Temple and Lehmann bounds for a sum of two powers in the p wave

In the continuum in three dimensions, H = −∇² + V(r) (ħ = 1, mass ½), with V(r) = r − 1/r. Bound the lowest level E with ℓ = 1, using N-term polynomials in r times r² e^(−1.25r) or in r² times r² e^(−0.25r²) as reduced radial functions. Errors are relative to the kinetic energy.

Bounds are rounded outwards (lower ones down, upper ones up), and Temple's parameter ρ is rounded down. Errors and the gap come from the printed numbers.

Temple's bound, E ≥ ⟨H⟩ − σ²/(ρ − ⟨H⟩) with σ² = ⟨H²⟩ − ⟨H⟩², follows from (H − E)(H − ρ) ≥ 0. It needs a ρ above ⟨H⟩ and no higher than the rest of this sector's spectrum. Interval arithmetic shows V + 2/r² ≥ 7.1845 + 0.05993856/sinh²(0.22r) − 6.727116 sech²(0.22r). That Pöschl–Teller potential, a constant plus α²s(s − 1)/sinh²(αr) − α²b(b + 1) sech²(αr) with α = 0.22, s = 1.72 and b = 11.3, adds −α²(b − s − 2n)² to that constant for n nodes. It therefore has its second level at 7.1845 − (0.22·7.58)² ≈ 4.404, so take ρ = 4.4. For reference, node counting gives 2.8256466 < E < 2.8256467, with a kinetic energy near 1.32. The tables give the N-term Ritz upper bound, that state's variance and Temple bound, and Lehmann's lower bound. Brackets give errors from the middle of the node count's interval.

For u = r² e^(−1.25r), Hu/u = 4/r − 1.5625 + r. ⟨1/r⟩ = 5/8 = 0.625 and ⟨r⟩ = 2, so ⟨H⟩ ≈ 2.93750. The square is 16/r² − 12.5/r + 10.44140625 − 3.125r + r², so ⟨H²⟩ ≈ 8.33333 − 7.81250 + 10.44141 − 6.25000 + 4.80000 ≈ 9.51224 and σ² ≈ 0.88333. Temple subtracts 0.88333/1.4625 ≈ 0.6040.
With u normalized and ru added, the matrices of 1, H and H² are S ≈ [[1, 2], [2, 4.8]], H ≈ [[2.9375, 5.675], [5.675, 14.94]] and G ≈ [[9.51224, 15.7395], [15.7395, 49.0851]]. From the unrounded entries, Ritz's equation is λ² − 7.92500λ + 14.6008 ≈ 0. Lehmann's bound, the best Temple bound in the span, is the root below ρ of det(G − ρH − λ(H − ρS)), here λ² − 16.8385λ + 39.0128 ≈ 0.
N | Ritz | its σ² | its Temple bound | Lehmann
1 | 2.94 (8.7%) | 0.883 | 2.33 (38%) | 2.33 (38%)
2 | 2.914 (6.7%) | 0.479 | 2.59 (18%) | 2.773 (4.0%)
3 | 2.8331 (0.56%) | 0.0390 | 2.808 (1.3%) | 2.815 (0.81%)
4 | 2.8292 (0.27%) | 0.0644 | 2.788 (2.9%) | 2.8167 (0.68%)
6 | 2.825786 (0.011%) | 0.001193 | 2.82502 (0.047%) | 2.82523 (0.032%)
8 | 2.825681 (0.0026%) | 0.000848 | 2.82514 (0.038%) | 2.82547 (0.013%)
At N = 8 (30 ms), the Ritz state's innermost 1% of probability carries 68% of σ², and its outermost 1% carries 15%. The node count's ρ = 4.46 would take Lehmann's bound to 2.825610 (0.0028%).

For u = r² e^(−0.25r²), Hu/u = −1/r + 2.5 + r − 0.25r². ⟨1/r⟩ = 2√2/(3√π) ≈ 0.531923041, ⟨r⟩ = 8√2/(3√π) ≈ 2.12769216 and ⟨r²⟩ = 5, so ⟨H⟩ ≈ 2.8457691. The square is 1/r² − 5/r + 4.25 + 5.5r − 0.25r² − 0.5r³ + 0.0625r⁴, so ⟨H²⟩ ≈ 0.333333 − 2.659615 + 4.250000 + 11.702307 − 1.250000 − 6.383076 + 2.187500 ≈ 8.180449 and σ² ≈ 0.082047. Temple subtracts 0.082047/1.5542 ≈ 0.05279.
Adding r²u gives S ≈ [[1, 5], [5, 35]], H ≈ [[2.84577, 14.3885], [14.3885, 118.113]] and G ≈ [[8.18045, 42.0175], [42.0175, 423.479]]. From the unrounded entries, Ritz's equation is λ² − 7.38304λ + 12.9095 ≈ 0. Lehmann's is λ² − 8.70683λ + 16.5178 ≈ 0.
N | Ritz | its σ² | its Temple bound | Lehmann
1 | 2.84577 (1.5%) | 0.08205 | 2.792 (2.5%) | 2.792 (2.5%)
2 | 2.8443 (1.4%) | 0.0808 | 2.792 (2.5%) | 2.793 (2.5%)
3 | 2.8299 (0.32%) | 0.0341 | 2.808 (1.3%) | 2.815 (0.81%)
4 | 2.8282 (0.19%) | 0.0255 | 2.811 (1.1%) | 2.815 (0.81%)
6 | 2.82646 (0.062%) | 0.0132 | 2.8180 (0.58%) | 2.8195 (0.47%)
8 | 2.82602 (0.028%) | 0.00829 | 2.8207 (0.37%) | 2.8214 (0.32%)
At N = 8 (40 ms), the Ritz state's innermost 1% of probability carries 69% of σ², and its outermost 1% carries 5%.

With ρ = 4.4, the tables give at best 2.82547 ≤ E ≤ 2.825681, a gap of 0.016%.